The first gap of a non-separable two-dimensional optical lattice, without searching the zone

An atom in the infinite continuum has H = −(∂x² + ∂y²) + V, of period 2π in each coordinate, with

V = −1.5 C₁ − 2 C₂ − C₃ + 1.5 C₄
C₁ = cos x
C₂ = cos y
C₃ = cos x cos y
C₄ = cos 2x cos y

All quantities are dimensionless, and Eₙ(k) is the nth Bloch level. Bound Δ = min E₂(k) − max E₁(k).

Bounds are rounded outwards (lower ones down, upper ones up). Percentages and bounds on Δ come from the printed numbers.

First compare with separable potentials. For factors in [−1, 1], a product falls short of 1 by at most the sum of their shortfalls, and is at most the mean of their squares. Both bounds are exact at the origin:

−1 + cos x + cos y ≤ C₃ ≤ 1/2 + (1/4) cos 2x + (1/4) cos 2y
−1 + cos 2x + cos y ≤ C₄ ≤ 1/2 + (1/4) cos 4x + (1/4) cos 2y
V ≥ V₋ = −2 − 1.5 cos x + 1.25 cos 2x − 0.5 cos y − 0.25 cos 2y
V ≤ V₊ = 1.75 − 2.5 cos x + 0.375 cos 4x − 3 cos y + 0.375 cos 2y

Their bands are sums of one-dimensional bands, whose edges are periodic or antiperiodic levels. Leaving out the constants:

axis | V₋: band 1 starts above | V₋: band 2 starts above | V₊: band 1 ends below
x | −0.587 | 0.101 | −1.443
y | −0.141 | 0.487 | −1.699

So E₁ ≤ 1.75 − 1.443 − 1.699 = −1.392 and, exciting along y, E₂ ≥ −2 − 0.587 + 0.487 = −2.1. These bounds overlap, so they don't decide whether there is a gap.

Next put walls at x, y = ±π. Every Bloch state is allowed by free (Neumann) walls, and every state within hard (Dirichlet) walls obeys any Bloch condition. So at all k, E₂ is at least the second free level N₂, and E₁ at most the first hard level D₁. The box's states separate by parity. Term by term V ≥ −(1.5×1 + 2×1 + 1×1 + 1.5×1) = −6, and subdividing the cell proves V ≥ v = −4.03.

The factor cosⁿ(x/2) vanishes on the walls, and has ⟨−∂x²⟩ = n²/(8n − 4) and ⟨cos hx⟩ = n!²/[(n − h)!(n + h)!]. The product with n = 2 and 3 has kinetic energy 1/3 + 9/20, and ⟨C₁⟩ = 2/3, ⟨C₂⟩ = 3/4, ⟨C₃⟩ = 1/2 and ⟨C₄⟩ = 1/8. So D₁ ≤ −2.029.

N₂ is the least of the second all-even free level and the other parities' lowest ones.

In large bases of sines and cosines, Ritz's method and a Schur complement, with V ≥ −4.03 on the omitted functions, give:

walls | first function | its energy | lowest level | second level
free | 1 | 0 | [−2.084, −2.083] | [0.604, 0.605]
free | sin(y/2) | 1.25 | [−0.219, −0.218] | –
free | sin(x/2) | 1 | [−1.04321, −1.04320] | –
free | sin(x/2) sin(y/2) | 2 | [1.005, 1.006] | –
hard | cos(x/2) cos(y/2) | −1.5 | [−2.07131, −2.07130] | –

So N₂ ≥ −1.04321, from the sin(x/2) level, D₁ ≤ −2.07130, and Δ ≥ 1.02809. Conversely, E₂ ≤ −1.04320 at k = (1/2, 0) and E₁ ≥ −2.07131 at (1/2, 1/2), so Δ ≤ 1.02811. Reflected in the walls, a box's states are Bloch states, and here the walls lose nothing within the precision. Smaller bases, with at least one function for each level, fall short of that upper bound on Δ as follows.

kinetic energy up to | free functions | N₂ ≥ | D₁ ≤ | Δ ≥ | relative shortfall | time
1 | 6 | −3.12 | −1.49 | −1.63 | 259% | 7 ms
2.5 | 13 | −2.28 | −2.01 | −0.27 | 126% | 18 ms
5 | 22 | −1.17 | −2.02 | 0.85 | 17% | 9 ms
10 | 39 | −1.0469 | −2.0675 | 1.0206 | 0.73% | 11 ms
20 | 71 | −1.04326 | −2.07126 | 1.02800 | 0.011% | 11 ms

Moving one pair of walls to 0 and 2π gives N₂ ≥ −2.075 and D₁ ≤ −1.041 for x; N₂ ≥ −2.081 and D₁ ≤ −0.206 for y. Each of these fails to separate the bands.